Exactly solvable pieces for the spin-1/2 Heisenberg model on the martini lattice with centred triangles, J = (1, 1/2, 1/3)

Spins 1/2 sit on the infinite martini lattice with centred triangles. Its 2D cell has five sites (A1 to A3, B, C), and B(0,−1) is B shifted by (0,−1) cells. Each cell's nine bonds form three symmetry classes:
class 1, J₁ = 1: A1–A2, A1–A3, A2–A3 (making triangles)
class 2, J₂ = 1/2: A1–B(0,−1), A2–B, A3–B(−1,0) (making three-arm stars)
class 3, J₃ = 1/3: A1–C, A2–C, A3–C (spokes, making three-arm stars)
H = Σ J Sᵢ·Sⱼ counts each bond once, with ħ = 1. Bound the ground-state energy per site, e.

Decimal bounds are rounded outwards (lower ones down, upper ones up). Gaps and percentages come from the printed numbers.

Let cₖ be the mean of ⟨S·S⟩ over class k. The classes have 3/5, 3/5 and 3/5 bonds per site, so e = (3/5)c₁ + (3/10)c₂ + (1/5)c₃. An operator inequality on a small piece, averaged over its symmetry copies, constrains c₁, c₂ and c₃ in any state. Minimizing e under such constraints gives a lower bound. A piece's sites are numbered as listed, and a sum of spins shares its letter with its quantum number.

Single bonds allow −3/4 ≤ c₁, c₂, c₃ ≤ 1/4, so e ≥ −33/40, with the optimum c = (−3/4, −3/4, −3/4).

Stars.
(a) On the three-arm star {A1, A2, A3, B(0,−1)}, K = S₂+S₃+S₄ and T = S₁+K give S₁·K = (1/2)T(T+1) − (1/2)K(K+1) − 3/8, with minimum −5/4 at (K, T) = (3/2, 1) (next −3/4 at (1/2, 0), then 1/4 at (1/2, 1)). Its bonds 1–2, 1–3 (class 1) and 1–4 (class 2) give 2c₁ + c₂ ≥ −5/4, which the last optimum's −9/4 violates.
(b) On the four-arm star {A1, A2, A3, C, B(0,−1)}, K = S₂+S₃+S₄+S₅ and T = S₁+K give S₁·K = (1/2)T(T+1) − (1/2)K(K+1) − 3/8, with minimum −3/2 at (K, T) = (2, 3/2) (next −1 at (1, 1/2), then 0 at (0, 1/2)). Its bonds 1–2, 1–3 (class 1), 1–5 (class 2) and 1–4 (class 3) give 2c₁ + c₂ + c₃ ≥ −3/2, which the last optimum's −3 violates.
By (a) and (b), e = (1/10)(2c₁ + c₂) + (1/5)(2c₁ + c₂ + c₃) ≥ −1/8 − 3/10 = −17/40, now at c = (−1/2, −1/4, −1/4).

Simplices.
(c) On the triangle {A1, A2, A3}, T = S₁+S₂+S₃ gives S₁·S₂ + S₁·S₃ + S₂·S₃ = (1/2)T(T+1) − 9/8, with minimum −3/4 at T = 1/2 (next 3/4 at 3/2). Its three bonds of class 1 give 3c₁ ≥ −3/4, which the last optimum's −3/2 violates.
(d) The triangle {A1, A3, C} has the levels of (c). Its bonds 1–2 (class 1) and 1–3, 2–3 (class 3) give c₁ + 2c₃ ≥ −3/4, which the last optimum's −1 violates.
The new optimum also rests on a piece of an earlier kind.
(e) The three-arm star {B, A2, A1(0,1), A3(1,0)} has the levels of (a). Its three bonds of class 2 give 3c₂ ≥ −5/4, which the last optimum's −3/4 satisfies.
By (e), (c) and (d), e = (1/10)(3c₂) + (1/6)(3c₁) + (1/10)(c₁ + 2c₃) ≥ −1/8 − 1/8 − 3/40 = −13/40, now at c = (−1/4, −5/12, −1/4).

Complete multipartite pieces gain nothing, as c = (−1/4, −5/12, −1/4) still satisfies the one inequality kept for these pieces: 2c₁ + 2c₃ ≥ −2, from equal weights on the square {A1, A2, A3, C} (opposite corners first).

Pieces with weighted inner bonds.
(f) On the 5-site piece {A1, B(0,−1), A2, A3, C}, K = S₃+S₄+S₅, L = S₂+K and T = S₁+L give 3S₁·L + S₃·S₄ + S₃·S₅ + S₄·S₅ = (3/2)T(T+1) − (3/2)L(L+1) + (1/2)K(K+1) − 9/4, with minimum −15/4 at (K, L, T) = (1/2, 1, 1/2) and (3/2, 2, 3/2) (next −9/4 at (3/2, 1, 1/2)). Its bonds 1–3, 1–4, 3–4 (class 1), 1–2 (class 2) and 1–5, 3–5, 4–5 (class 3), counted with their weights, give 7c₁ + 3c₂ + 5c₃ ≥ −15/4, which the last optimum's −17/4 violates.
By (e), (c) and (f), e = (3/50)(3c₂) + (8/75)(3c₁) + (1/25)(7c₁ + 3c₂ + 5c₃) ≥ −3/40 − 2/25 − 3/20 = −61/200, now at c = (−1/4, −5/12, −3/20).

Trial states give upper bounds.
Point the spins in a plane, with A1 at 0°, A2 at 90°, A3 at 225°, B at 270°, C at 225°, and turn them by 225° and 90° per cell along the two axes. Then c₁ = (1/12)cos 90° + (1/6)cos 135°, c₂ = (1/4)cos 180° and c₃ = (1/12)cos 0° + (1/6)cos 135°, so e ≤ −0.1526.
Put A3, B and C down and A1 and A2 up, reversing with each step along the first axis. Then 2 of 3, 3 of 3 and 2 of 3 bonds are antiparallel, so c = (−1/12, −1/4, −1/12) and e ≤ −17/120 < −0.1416.
On each antiparallel bond, with i up and j down, now apply exp(−2iθ SˣᵢSʸⱼ), and write s = sin θ, u = cos θ. These gates commute, and a partner of spin S shortens a site's mean spin by u^(2S). Summing 2S over a site's partners gives m = 3 (A1, A2, A3, B) and 2 (C). With g = uᵐ⁻¹, a gated bond's ⟨S·S⟩ is multiplied by gᵢgⱼ + s(gᵢ + gⱼ), and any other's by u^(2S) for each partner that its ends don't share:
  c₁ = (1/12)u² − (1/6)u⁴ − (1/3)su²
  c₂ = −(1/4)u⁴ − (1/2)su²
  c₃ = (1/12)u − (1/6)u³ − (1/6)su − (1/6)su²
At s = 0.4, c ≈ (−0.1596, −0.3444, −0.1690) and e ≤ −0.2328.
Or isolate the bond {A1, A3} and the bond {A2, B}, repeated in every cell, and leave the other spin unpolarized. Rotation-averaged ground states make all other bonds vanish. So e ≤ (−3/4 − 3/8)/5 = −9/40 = −0.225.

Each row keeps the pieces above it, except in the last column. Gaps run from the exact fractions above to the −0.2328 of the gated state, relative to its magnitude.
pieces added | inequalities kept for these pieces (the strongest for each left side) | e ≥ | gap | e ≥ from these and single bonds
single bonds | 6 | −0.8250 | 254% | −0.8250
stars | 10 | −0.4250 | 83% | −0.4250
simplices | 3 | −0.3250 | 40% | −0.4250
complete multipartite pieces | 1 | −0.3250 | 40% | −0.7250
pieces with weighted inner bonds | 30 | −0.3050 | 31% | −0.3330
The last column also rests on:
  5c₁ + 2c₂ ≥ −9/4, from weights 2 (1–2, 1–3, 1–4) and 1 (3–4) on the tailed triangle {A1, B(0,−1), A2, A3}
  for simplices, e = (3/10)c₂ + (1/6)(3c₁) + (1/10)(c₁ + 2c₃) ≥ −9/40 − 1/8 − 3/40 = −17/40
  for complete multipartite pieces, e = (2/5)c₁ + (3/10)c₂ + (1/10)(2c₁ + 2c₃) ≥ −3/10 − 9/40 − 1/5 = −29/40
  for pieces with weighted inner bonds, e = (13/250)c₂ + (8/125)(5c₁ + 2c₂) + (1/25)(7c₁ + 3c₂ + 5c₃) ≥ −39/1000 − 18/125 − 3/20 = −333/1000
Of the inequalities kept in all rows together, 36 aren't printed above, as no bound in the table needs them.

So −0.3050 ≤ e ≤ −0.2328. The gated state leaves slack 0.2168 in (e), 0.2712 in (c) and 0.7546 in (f). Multiplied by 3/50, 8/75 and 1/25, that is 18%, 40% and 42% of the gap of 0.0722. With e ≤ −0.2328, single bonds and the lettered inequalities force −0.250 ≤ c₁ ≤ −0.065; −0.417 ≤ c₂ ≤ −0.109; −0.343 ≤ c₃ ≤ 0.211.

Varying J₂ alone needs no new inequality. The bound is then a broken line:
J₂ | optimal c | e ≥
0 to 1/5 | (−1/4, −1/4, −1/4) | −1/5 − (3/20)J₂
1/5 to 2 | (−1/4, −5/12, −3/20) | −9/50 − (1/4)J₂